Ising network of six spins with a uniform cavity mode

With Pauli matrices X, Y, Z, and no cut-off on the quanta, whose energy is the unit,
H = h + a†a + gV(a + a†), g = 0.2,
h = X₁ + X₂ + X₃ + X₄ + X₅ + X₆ − 0.25(Z₁Z₂ + Z₂Z₃ + Z₂Z₄ + Z₂Z₅ + Z₂Z₆ + Z₃Z₄ + Z₃Z₅ + Z₄Z₅ + Z₄Z₆),
V = Z₁ + Z₂ + Z₃ + Z₄ + Z₅ + Z₆.
Enclose the lowest energy E.

Bounds are rounded outwards (lower ones down, upper ones up). Gaps come from the printed numbers.

h has the lowest level −6.180. With |A|² = A†A, dropping |a + gV|² leaves h − 0.04V² ≥ −6.654, where
V² = 6 + 2(Z₁Z₂ + Z₁Z₃ + Z₁Z₄ + Z₁Z₅ + Z₁Z₆ + Z₂Z₃ + Z₂Z₄ + Z₂Z₅ + Z₂Z₆ + Z₃Z₄ + Z₃Z₅ + Z₃Z₆ + Z₄Z₅ + Z₄Z₆ + Z₅Z₆).
The bound ignores the commutators
C = [h, V] = −2i(Y₁ + Y₂ + Y₃ + Y₄ + Y₅ + Y₆),
D = [V, C] = −4(X₁ + X₂ + X₃ + X₄ + X₅ + X₆),
C†C = 24 + 8(Y₁Y₂ + Y₁Y₃ + Y₁Y₄ + Y₁Y₅ + Y₁Y₆ + Y₂Y₃ + Y₂Y₄ + Y₂Y₅ + Y₂Y₆ + Y₃Y₄ + Y₃Y₅ + Y₃Y₆ + Y₄Y₅ + Y₄Y₆ + Y₅Y₆).

Eigenstates have ⟨[H, Va]⟩ = ⟨(C − V)a − gV²⟩ = 0. Adding cg times this and its adjoint turns the square into |a + g(1 − c)V − gcC|², and leaves h − g²[(1 + c²)V² − c(1 − c)D + c²C†C]. Its lowest level, a lower bound on E for any c, is at least −6.567 at c = 0.15, −6.556 at 0.2, −6.554 at 0.25, −6.562 at 0.3 and −6.605 at 0.4 (near the best of eleven values tried, 10 ms in all). For c = 0.25 the operator is
h − 0.0425V² + 0.0075D − 0.0025C†C = −0.315 + 0.97(X₁ + X₂ + X₃ + X₄ + X₅ + X₆) − 0.02(Y₁Y₂ + Y₁Y₃ + Y₁Y₄ + Y₁Y₅ + Y₁Y₆ + Y₂Y₃ + Y₂Y₄ + Y₂Y₅ + Y₂Y₆ + Y₃Y₄ + Y₃Y₅ + Y₃Y₆ + Y₄Y₅ + Y₄Y₆ + Y₅Y₆) − 0.335(Z₁Z₂ + Z₂Z₃ + Z₂Z₄ + Z₂Z₅ + Z₂Z₆ + Z₃Z₄ + Z₃Z₅ + Z₄Z₅ + Z₄Z₆) − 0.085(Z₁Z₃ + Z₁Z₄ + Z₁Z₅ + Z₁Z₆ + Z₃Z₆ + Z₅Z₆).

The adiabatic bound works with the coordinate q = (a + a†)/2 instead. The zero-point energy of an oscillator of frequency κ gives a†a ≥ (1 − κ²)q² − (1 − κ)/2, and what is left can be minimized at each q. The lowest level of h + 0.4qV is concave in q, so it lies above its chords, and its slope is at most 2.4 in size. At q = 0, ±0.2, …, ±1.4 it is at least −6.18, −6.234, −6.382, −6.598, −6.862, −7.158, −7.48, −7.822. With κ = 0.35 the worst piece is −5.806 − 1.32q + 0.8775q² − 0.325, at q ≈ 0.752, so E ≥ −6.628. A finer and wider grid gives −6.625 at κ = 0.35, and a coherent state at q = 0.6 gives E ≤ −6.237.

Ritz gives −6.361 with 1 quantum, −6.413 with 2, −6.4344 with 4 and −6.4355263 with 8. From below, E ≥ x if every 64×64 pivot Fₙ = h + n − x − (n + 1)g²VFₙ₊₁⁻¹V is positive, where a completed square shows Fₙ ≥ n/2 for large n. With that and Ritz at 18 quanta, E is in [−6.4355269, −6.4355268] (70 ms). Relative to the shift from h's level (≈ 0.256) the gaps are 85% (square), 46% (commutator) and 74% (adiabatic).

uncertified means | h | V² | D | C†C
lowest level at c = 0 | −6.09 | 14.17 | 21.44 | 9.54
at c = 0.25 | −6.06 | 14.83 | 21.12 | 9.31
Ritz state, with ⟨a†a⟩ ≈ 0.25 | −5.96 | 14.03 | 20.95 | 15.43

As g varies, with the lower bounds on the left:
g | square | commutator (c) | adiabatic (κ) | E | coherent state
0.05 | −6.205 | −6.198 (0.25) | −6.205 (0.95) | [−6.192, −6.191] | −6.179
0.1 | −6.283 | −6.255 (0.25) | −6.272 (0.82) | [−6.230, −6.229] | −6.179
0.15 | −6.426 | −6.364 (0.25) | −6.401 (0.6) | [−6.302, −6.301] | −6.179
0.2 | −6.654 | −6.554 (0.25) | −6.625 (0.35) | [−6.436, −6.435] | −6.237
0.3 | −7.548 | −7.421 (0.15) | −7.644 (0.1) | [−7.235, −7.234] | −7.171
0.4 | −9.370 | −9.286 (0.1) | −9.637 (0.05) | [−9.175, −9.174] | −9.148